BHe⁶⁺ at a bond length of 1: a two-sided bound from Temple's inequality, and the terms that raise the lower bound

An electron moves around two fixed nuclei on the z axis: A, of charge 5, at z = −0.5, and B, of charge 2, at z = 0.5. The boron nucleus is A, not B. The electron's distances are a from A and b from B. E is the ground-state energy. In atomic units, without the constant Coulomb energy between A and B,
  H = −∇²/2 + V, with V = −5/a − 2/b.
The task is to bound E from both sides, without a basis set. Proved bounds are rounded outwards at each step, starting from unrounded values. The window and the final percentages come from the printed energies, and a number after “at most” is rounded up.

Use the prolate spheroidal coordinates λ = a + b and μ = a − b, and let p = λ² − μ², so that λ ≥ 1, −1 ≤ μ ≤ 1 and V = 6μ/p − 14λ/p. The lowest state is unique and has no nodes, so it is a function of λ and μ. With Δ = ∇²,
  |∇λ|² = 4(λ² − 1)/p, |∇μ|² = 4(1 − μ²)/p, ∇λ·∇μ = 0, Δλ = 8λ/p, Δμ = −8μ/p.

Let E₁ be the next level among states of this form, or the start of their continuum if there is none. On these states (H − E)(H − E₁) ≥ 0, as no level lies between. For a trial state with mean ⟨H⟩ < E₁ and variance σ² = ⟨H²⟩ − ⟨H⟩², that gives
  ⟨H⟩ − σ²/(E₁ − ⟨H⟩) ≤ E ≤ ⟨H⟩ (Temple's inequality).
E₁ may be replaced by a proved lower bound that is still above ⟨H⟩, but not by a variational estimate, which is too high. So first bound E₁ from below.

Give the nuclei shares κ₁ and κ₂ of the kinetic energy, with κ₁ + κ₂ = 1. The two parts are hydrogen-like, with levels −25/(2κ₁n²) and −2/(κ₂n²) for n ≥ 1. At the best split, these add up to −(5/n₁ + 2/n₂)²/2. By Weyl's inequality, n₁ = n₂ = 1 bounds the lowest level, and n₁ = 2, n₂ = 1 the second. This proves E₁ ≥ −10.125.

That argument ignores how much the two nuclei's lowest orbitals overlap. The Birman–Schwinger principle uses it. Let T = (k² − ∇²)/2. The eigenvalues of T⁻¹(1/a) are 1/(kn) for n ≥ 1, and the largest belongs to the Sturmian exp(−ka). So in the inner product ⟨f|T|g⟩,
  kT⁻¹(5/a + 2/b) ≤ 7/2 + (5Π₁ + 2Π₂)/2,
where Π₁ and Π₂ project on the two nuclei's Sturmians. Their overlap is O = (1 + w) exp(−w), with w = k, so the second largest eigenvalue of 5Π₁ + 2Π₂ is Λ = 3.5 − √(2.25 + 10O²). At most one level lies below −k²/2 if 7/2 + Λ/2 ≤ k. Iterate, working from unrounded values and rounding k up:
  k | O | Λ | 7/2 + Λ/2
  4.5 | 0.0611 | 1.9876 | 4.4938
The condition holds at k = 4.5, which proves E₁ ≥ −10.13.

The better of these is E₁ ≥ −10.125. Now take ψ = P exp(−S). For any function g,
  H(g exp(−S)) = (Wg + ∇S·∇g − Δg/2) exp(−S), with W = V + ΔS/2 − |∇S|²/2.
The variance is the mean square of Hψ/ψ − ⟨H⟩, the deviation of the local energy. Each round shows how much of it lies in a few regions, but chooses its term by scanning a fixed list of 13 terms for P and 3 for S, with S limited to three terms in all. A constant in a denominator is tried at two values, and the better is used. Terms are ranked by the lower bound that they give. The best term, one of the next four, the one with the lowest ⟨H⟩ and a few drawn at random are shortlisted and optimized more thoroughly, and the best of them is kept. A large variational calculation, which is no part of the proof, is done first to set the regions and the constants, to measure gains and to judge when to stop.
The tables below are only computed. Those of the shortlists use unrounded values, and leave out near-ties with the best. For each state that is kept, P is optimized again after S is rounded, and ⟨H⟩ and σ² are enclosed by quadrature with rigorous error bounds.

Start with S = 2.55λ + 2.45μ and P = 1.
Then ⟨H⟩ ≈ −14.51046 and σ² ≤ 0.0940. Temple's correction is at most 0.0940/4.38 ≤ 0.0215, which proves −14.5320 ≤ E ≤ −14.5104.

Round 1. Of five regions, which may overlap, those with the most variance are:
  region | probability | share of σ² | mean deviation there
  b < 0.5 | 1% | 55% | −2.5
  λ > 1.76 | 8% | 6% | 0.23
  μ > −0.3 | 6% | 80% | −0.8
With S = αλ + βμ, some shortlisted terms for P have these values of ∇S·∇g − Δg/2:
  g = λ²: (4 − 8αλ − 12λ² + 8αλ³)/p
  g = μ²: (−4 + 8βμ + 12μ² − 8βμ³)/p
  g = 1/(1 + λ − μ): (4(λ + μ)/(1 + λ − μ)² + 4α(1 − λ²)/(1 + λ − μ)² + 4β(1 − μ²)/(1 + λ − μ)² + 4(μ² − λ²)/(1 + λ − μ)³)/p
  g = μ: (4β + 4μ − 4βμ²)/p
With all the parameters optimized again for each shortlisted term:
  term | its coefficient | ⟨H⟩ | σ² | lower bound
  λ² in P | −0.021 | −14.51113 | 0.0859 | −14.5307
  μ² in P | 0.11 | −14.51638 | 0.0345 | −14.5243
  1/(1 + λ − μ) in P | −6.5 | −14.51330 | 0.0589 | −14.5267
  μ in P | no gain (meaning under about 1% of what is left to gain)
  μ³ in S | 0.031 | −14.51393 | 0.0591 | −14.5274
Keep μ² in P. Rounded, S = 2.55λ + 2.26μ and P = 1 + 0.11μ².
Then ⟨H⟩ ≈ −14.516419 and σ² ≤ 0.0348. Temple's correction is at most 0.0348/4.39 ≤ 0.00793, which proves −14.52435 ≤ E ≤ −14.51641.

Round 2. Of five regions, which may overlap, those with the most variance are:
  region | probability | share of σ² | mean deviation there
  b < 0.5 | 1% | 69% | −0.8
  λ > 1.76 | 8% | 15% | 0.23
  μ > −0.3 | 7% | 71% | −0.04
With S = αλ + βμ, some shortlisted terms for P have these values of ∇S·∇g − Δg/2:
  g = 1/λ²: (12/λ⁴ + 8α/λ³ − 4/λ² − 8α/λ)/p
  g = μ²/λ: (−4/λ + 4μ²/λ³ + 4αμ²/λ² + 8βμ/λ + 12μ²/λ − 4αμ² − 8βμ³/λ)/p
With all the parameters optimized again for each shortlisted term:
  term | its coefficient | ⟨H⟩ | σ² | lower bound
  μ³ in S | −0.032 | −14.51728 | 0.0242 | −14.5228
  1/λ² in P | −0.025 | −14.51696 | 0.0259 | −14.5229
  μ²/λ in P | −0.037 | −14.51674 | 0.0291 | −14.5234
  μ in P | −0.32 | −14.51757 | 0.0197 | −14.5221
Keep μ in P. Rounded, S = 2.55λ + 1.86μ and P = 1 + 0.33μ² − 0.32μ.
Then ⟨H⟩ ≈ −14.517486 and σ² ≤ 0.0203. Temple's correction is at most 0.0203/4.39 ≤ 0.00463, which proves −14.52212 ≤ E ≤ −14.51748.

Round 3. Of five regions, which may overlap, those with the most variance are:
  region | probability | share of σ² | mean deviation there
  b < 0.5 | 1% | 46% | within ±0.05
  λ > 1.76 | 8% | 25% | 0.23
  μ > −0.3 | 7% | 49% | −0.02
With S = αλ + βμ, some shortlisted terms for P have these values of ∇S·∇g − Δg/2:
  g = λμ: (4αμ(λ² − 1) + 4βλ(1 − μ²))/p
  g = μ³: (12(2μ³ − μ) + 12β(μ² − μ⁴))/p
With all the parameters optimized again for each shortlisted term:
  term | its coefficient | ⟨H⟩ | σ² | lower bound
  1/λ² in P | −0.030 | −14.517997 | 0.0131 | −14.52097
  μ² in S | −0.18 | −14.517786 | 0.00957 | −14.51996
  λμ in P | −0.051 | −14.517476 | 0.0193 | −14.52187
  μ⁴ in S | −0.024 | −14.517740 | 0.0132 | −14.52074
  μ³ in P | no gain
Keep μ² in S, although 1/λ² in P gives a lower ⟨H⟩. Rounded, S = 2.55λ + 1.3μ − 0.18μ² and P = 1 + 0.52μ² − 0.89μ.
Then ⟨H⟩ ≈ −14.517754 and σ² ≤ 0.00985. Temple's correction is at most 0.00985/4.39 ≤ 0.00225, which proves −14.52001 ≤ E ≤ −14.51775.

Round 4. Of five regions, which may overlap, those with the most variance are:
  region | probability | share of σ² | mean deviation there
  a < 0.1 | 8% | 13% | −0.01
  λ > 1.76 | 8% | 51% | 0.23
  μ < −0.97 | 8% | 20% | 0.01
With S = αλ + βμ + γμ², some shortlisted terms for P have these values of ∇S·∇g − Δg/2:
  g = λ²: (4 − 8αλ − 12λ² + 8αλ³)/p
  g = 1/λ²: (12/λ⁴ + 8α/λ³ − 4/λ² − 8α/λ)/p
  g = λμ: (4αμ(λ² − 1) + 4βλ(1 − μ²) + 8γλ(μ − μ³))/p
  g = μ³: (12(2μ³ − μ) + 12β(μ² − μ⁴) + 24γ(μ³ − μ⁵))/p
  g = λ³: (12λ − 12αλ² − 24λ³ + 12αλ⁴)/p
With all the parameters optimized again for each shortlisted term:
  term | its coefficient | ⟨H⟩ | σ² | lower bound
  λ² in P | −0.026 | −14.518034 | 0.00500 | −14.51917
  1/λ² in P | −0.039 | −14.518144 | 0.00345 | −14.51893
  λμ in P | −0.023 | −14.517793 | 0.00946 | −14.51995
  μ³ in P | 0.19 | −14.517810 | 0.00872 | −14.51980
  λ³ in P | −0.0093 | −14.518152 | 0.00356 | −14.51896
Keep 1/λ² in P, although λ³ in P gives a lower ⟨H⟩. Rounded, S = 2.577λ + 1.3μ − 0.18μ² and P = 1 + 0.5μ² − 0.85μ − 0.04/λ².
Then ⟨H⟩ ≈ −14.5181456 and σ² ≤ 0.00347. Temple's correction is at most 0.00347/4.39 ≤ 7.91×10⁻⁴, which proves −14.518937 ≤ E ≤ −14.518145.

Round 5. Of five regions, which may overlap, those with the most variance are:
  region | probability | share of σ² | mean deviation there
  b < 0.5 | 1% | 26% | 0.05
  λ > 1.76 | 8% | 32% | 0.10
  μ > −0.3 | 7% | 42% | 0.01
With S = αλ + βμ + γμ², some shortlisted terms for P have these values of ∇S·∇g − Δg/2:
  g = μ⁴: (8(5μ⁴ − 3μ²) + 16β(μ³ − μ⁵) + 32γ(μ⁴ − μ⁶))/p
  g = 1/(1 + λ − μ): (4(λ + μ)/(1 + λ − μ)² + 4α(1 − λ²)/(1 + λ − μ)² + 4β(1 − μ²)/(1 + λ − μ)² + 8γ(μ − μ³)/(1 + λ − μ)² + 4(μ² − λ²)/(1 + λ − μ)³)/p
With all the parameters optimized again for each shortlisted term:
  term | its coefficient | ⟨H⟩ | σ² | lower bound
  μ³ in P | 0.18 | −14.5182561 | 0.00132 | −14.518556
  λ³ in P | −0.0062 | −14.5182926 | 0.00134 | −14.518597
  μ⁴ in P | 0.034 | −14.5181598 | 0.00329 | −14.518910
  1/(1 + λ − μ) in P | 0.18 | −14.5182428 | 0.00194 | −14.518683
  λ² in P | −0.018 | −14.5182850 | 0.00135 | −14.518593
Keep μ³ in P, although λ³ in P gives a lower ⟨H⟩. Rounded, S = 2.582λ + 1.55μ − 0.34μ² and P = 1 + 0.14μ² − 0.616μ − 0.0325/λ² + 0.181μ³.
Then ⟨H⟩ ≈ −14.5182604 and σ² ≤ 0.00133. Temple's correction is at most 0.00133/4.39 ≤ 3.03×10⁻⁴, which proves −14.518564 ≤ E ≤ −14.518260.

Round 6. Of five regions, which may overlap, those with the most variance are:
  region | probability | share of σ² | mean deviation there
  λ > 1.76 | 8% | 48% | 0.070
  μ < −0.97 | 8% | 14% | −0.006
  μ > −0.3 | 7% | 20% | 0.024
With S = αλ + βμ + γμ², some shortlisted terms for P have these values of ∇S·∇g − Δg/2:
  g = λ: (4α(λ² − 1) − 4λ)/p
  g = μ⁵: (20(3μ⁵ − 2μ³) + 20β(μ⁴ − μ⁶) + 40γ(μ⁵ − μ⁷))/p
With all the parameters optimized again for each shortlisted term:
  term | its coefficient | ⟨H⟩ | σ² | lower bound
  λ in P | −0.041 | −14.5182830 | 9.77×10⁻⁴ | −14.518505
  μ⁵ in P | −0.034 | −14.5182708 | 0.00111 | −14.518523
  λ³ in P | −0.0045 | −14.5183241 | 2.66×10⁻⁴ | −14.518385
Keep λ³ in P. Rounded, S = 2.559λ + 1.55μ − 0.34μ² and P = 1 + 0.138μ² − 0.623μ − 0.021/λ² + 0.1815μ³ − 0.0045λ³.
Then ⟨H⟩ ≈ −14.51832409 and σ² ≤ 2.67×10⁻⁴. Temple's correction is at most 2.67×10⁻⁴/4.39 ≤ 6.09×10⁻⁵, which proves −14.5183850 ≤ E ≤ −14.5183240.

Round 7. Of five regions, which may overlap, those with the most variance are:
  region | probability | share of σ² | mean deviation there
  b < 0.5 | 1% | 20% | −0.012
  λ > 1.76 | 8% | 44% | 0.008
  μ > −0.3 | 7% | 42% | 0.003
With S = αλ + βμ + γμ², some shortlisted terms for P have these values of ∇S·∇g − Δg/2:
  g = μ²/λ: (−4/λ + 4μ²/λ³ + 4αμ²/λ² + 8βμ/λ + 12μ²/λ + 16γμ²/λ − 4αμ² − 8βμ³/λ − 16γμ⁴/λ)/p
  g = μ⁶: (12(7μ⁶ − 5μ⁴) + 24β(μ⁵ − μ⁷) + 48γ(μ⁶ − μ⁸))/p
With all the parameters optimized again for each shortlisted term:
  term | its coefficient | ⟨H⟩ | σ² | lower bound
  μ⁵ in P | −0.042 | −14.51832741 | 1.75×10⁻⁴ | −14.5183671
  μ²/λ in P | −0.0036 | −14.51832426 | 2.55×10⁻⁴ | −14.5183824
  μ⁴ in P | 0.080 | −14.51832872 | 1.39×10⁻⁴ | −14.5183603
  μ⁶ in P | 0.0094 | −14.51832761 | 1.50×10⁻⁴ | −14.5183617
  λμ in P | −0.0029 | −14.51832367 | 2.64×10⁻⁴ | −14.5183838
Keep μ⁴ in P. Rounded, S = 2.557λ + 1.96μ − 0.44μ² and P = 1 − 0.134μ² − 0.224μ − 0.013/λ² + 0.2144μ³ − 0.0032λ³ + 0.0822μ⁴.
Then ⟨H⟩ ≈ −14.51832831 and σ² ≤ 1.43×10⁻⁴. Temple's correction is at most 1.43×10⁻⁴/4.39 ≤ 3.26×10⁻⁵, which proves −14.5183610 ≤ E ≤ −14.5183283.
Only seven rounds were planned, so stop here.

The window is 3.3×10⁻⁵ wide, at most 2.3×10⁻⁶ of the binding energy below the continuum at 0. The large variational calculation gives E ≈ −14.5183341 and E₁ ≤ −6.57 (computed). So 82% of the window lies below E, and a better bound on E₁ could cut Temple's correction by at most 45%.